Ground-space overlaps and the gap of a 5-state chain with a matrix-product ground state

On an infinite chain with the states |0⟩, |1⟩, |2⟩, |3⟩, |4⟩, Ω has amplitudes ⋯A(s₁)A(s₂)⋯, where
A(0) = [[1,0,0], [0,1,1], [0,1,−1]]
A(1) = [[1,0,0], [0,1,−1], [0,−1,−1]]
A(2) = [[0,1,−1], [−1,0,0], [−1,0,0]]
A(3) = [[0,1,1], [1,0,0], [−1,0,0]]
A(4) = [[0,1,0], [−1,0,0], [1,0,0]]
In H = Σhᵢ, each h projects 2 adjacent sites on the kernel of their density matrix in Ω. Bound the bulk gap Δ.

All bounds are rounded outwards (lower ones down, upper ones up). Percentages come from the printed bounds.

The entries of A(s₁)A(s₂) give the 2-site states that occur in Ω:
(1,1): |00⟩ + |01⟩ + |10⟩ + |11⟩ + 2|23⟩ − 2|24⟩ − 2|32⟩ − |42⟩ + |43⟩ − |44⟩
(1,2): |02⟩ + |03⟩ + |04⟩ + |12⟩ + |13⟩ + |14⟩ + 2|21⟩ + 2|30⟩ + |40⟩ + |41⟩
(1,3): −|02⟩ + |03⟩ − |12⟩ + |13⟩ + 2|20⟩ − 2|31⟩ + |40⟩ − |41⟩
(2,1): −2|02⟩ + 2|13⟩ − 2|14⟩ − |20⟩ − |21⟩ + |30⟩ + |31⟩ − |40⟩ − |41⟩
(2,2): 2|00⟩ + 2|11⟩ − |22⟩ − |23⟩ − |24⟩ + |32⟩ + |33⟩ + |34⟩ − |42⟩ − |43⟩ − |44⟩
(2,3): −2|01⟩ + 2|10⟩ + |22⟩ − |23⟩ − |32⟩ + |33⟩ + |42⟩ − |43⟩
(3,1): 2|03⟩ − 2|04⟩ + 2|12⟩ − |20⟩ − |21⟩ − |30⟩ − |31⟩ + |40⟩ + |41⟩
(3,2): 2|01⟩ − 2|10⟩ − |22⟩ − |23⟩ − |24⟩ − |32⟩ − |33⟩ − |34⟩ + |42⟩ + |43⟩ + |44⟩
(3,3): 2|00⟩ + 2|11⟩ + |22⟩ − |23⟩ + |32⟩ − |33⟩ − |42⟩ + |43⟩
They span 9 of 25 dimensions. Products of length 2 span all 3×3 matrices and 3 sites have exactly 9 zero-energy states. So on any longer stretch those differ only by their end indices, and Ω is the infinite chain's only one.

Lower bounds. Let εₘ be the least nonzero level of m consecutive terms with open ends. Terms more than 1 apart commute, so their products are ≥ 0, and ‖h‖ ≤ 1. Squaring the block and adding its translates, as Knabe did, then gives Δ ≥ (mεₘ − 1)/(m − 1), which no length below makes positive. A semidefinite program also looks for a γ for which H² − γH splits into positive m-term pieces and positive distant products, so Δ ≥ γ.
m | largest matrix | εₘ ≥ | unknowns in the program | γ | seconds
2 | 63 | 0.0993 | 72 | fails (≈ −0.42) | 0.08
3 | 313 | 0.1017 | – | not run | 0.1

The transfer map E(X) = ΣA(s)XA(s)ᵀ is [[2,3,0,0,2], [3,2,0,0,2], [−1,0,−2,2,0], [−1,0,2,−2,0], [3,2,0,0,2]] on X₁₁,X₂₂,X₂₃,X₃₂,X₃₃ and [[2,0,−1,2], [0,−2,−1,0], [−1,2,2,0], [−1,0,0,−2]] on X₁₂,X₁₃,X₂₁,X₃₁. From (x + 4)(x + 1)²x³(x − 7)(x² − x − 4) = 0 its top eigenvalue is λ = 7, with left eigenvector L = diag(21, 19, 16) and right R = [[7,0,0], [0,7,−1], [0,−1,7]]. The next in modulus is −4, so the correlation length is 1.79.

Inner products of n-site ground states are entries of Eⁿ, here block by block:
E²: [[19,16,0,0,14], [18,17,0,0,14], [−2,−3,8,−8,−2], [−2,−3,−8,8,−2], [18,17,0,0,14]]; [[3,−2,−4,0], [1,2,0,0], [−4,0,3,−2], [0,0,1,2]]
E³: [[128,117,0,0,98], [129,116,0,0,98], [−19,−16,−32,32,−14], [−19,−16,32,−32,−14], [129,116,0,0,98]]; [[10,−4,−9,6], [2,−4,−3,2], [−9,6,10,−4], [−3,2,2,−4]]
They fix δ = ‖G_XY G_YZ − G_XYZ‖, where G projects on the zero-energy states of adjacent stretches X, Y, Z. Following Fannes, Nachtergaele and Werner, cover the chain by blocks XY of m terms, s = |X| = |Z| sites apart. Each is at least εₘ(1 − G), and those projectors add up to an operator with gap at least 1 − 2δ. Averaging over the s placements gives Δ ≥ (s/m)εₘ(1 − 2δ):
2+1+2 sites: δ ≤ 0.673, no bound
2+2+2 sites: δ ≤ 0.325, Δ ≥ (2/3)·0.1017·0.35 ≥ 0.0237
Nachtergaele's martingale method instead sorts an excitation by the leftmost site Z at which it leaves the ground space. If YZ has n sites and m terms, X is infinite and δ√n < 1, then Δ ≥ εₘ(1 − δ√n)²/m:
∞+2+1 sites: δ ≤ 0.357, δ√3 ≤ 0.619, Δ ≥ 0.0993·0.381²/2 ≥ 0.00720
∞+3+1 sites: δ ≤ 0.205, δ√4 ≤ 0.41, Δ ≥ 0.1017·0.59²/3 ≥ 0.0118

One site has density matrix [[631,147,0,0,0], [147,643,0,0,0], [0,0,581,−21,189], [0,0,−21,497,−119], [0,0,189,−119,392]]/2744. A single mode Σₓe^(ikx)(Oₓ − ⟨O⟩)Ω is orthogonal to Ω, so Δ is at most its energy f/S, where f and S are the Fourier sums over all x of ⟨O₀†HOₓ⟩ and of the connected Cₓ = ⟨O₀†Oₓ⟩. Cₓ and S come from unrounded values. The 9 best distinct bounds from the |s⟩⟨t|, with k the best multiple of π/2 or π/3 for each O:
O | ⟨O⟩ | C₀, C₁, C₂ | f | k | S | Δ ≤
|0⟩⟨1| | 3/56 | 0.231, −145/3136, 0.0285 | 0.281 − 0.0142 cos k | π | 0.458 | 0.645
|0⟩⟨4| | 0 | 1/7, −1/196, 0.0104 | 0.173 + 0.00751 cos k | π | 0.174 | 0.952
|1⟩⟨0| | 3/56 | 0.227, −145/3136, 0.0285 | 0.2805 − 0.01836 cos k | π | 0.4540 | 0.659
|1⟩⟨4| | 0 | 1/7, 31/1372, 0.0141 | 0.1807 + 0.002252 cos k | 0 | 0.2295 | 0.798
|2⟩⟨1| | 0 | 643/2744, 2/343, 0.00296 | 0.268 − 0.00143 cos k | 0 | 0.255 | 1.05
|2⟩⟨3| | −3/392 | 0.181, −0.0307, 0.00884 | 0.1929 − 0.02673 cos k | π | 0.2834 | 0.775
|2⟩⟨4| | 27/392 | 0.138, 0.0118, −0.00361 | 0.1492 + 0.03580 cos k | 2π/3 | 0.1346 | 0.976
|3⟩⟨2| | −3/392 | 0.212, −0.0307, 0.00884 | 0.2451 − 0.01936 cos k | π | 0.3141 | 0.842
|3⟩⟨4| | −17/392 | 0.141, −0.0128, 0.00161 | 0.1350 − 0.01369 cos k | π | 0.1704 | 0.873
Optimizing a plane wave of one tensor that replaces the A's on 1, 2, 3 sites (36, 180, 900 parameters, 8 s) gives Δ ≤ 0.0840, 0.0677, 0.0658 at k = π.

So 0.0237 ≤ Δ ≤ 0.0658, a width of 64% of the upper bound. Overlapping blocks reach 36% of the upper bound, and the martingale method 18%.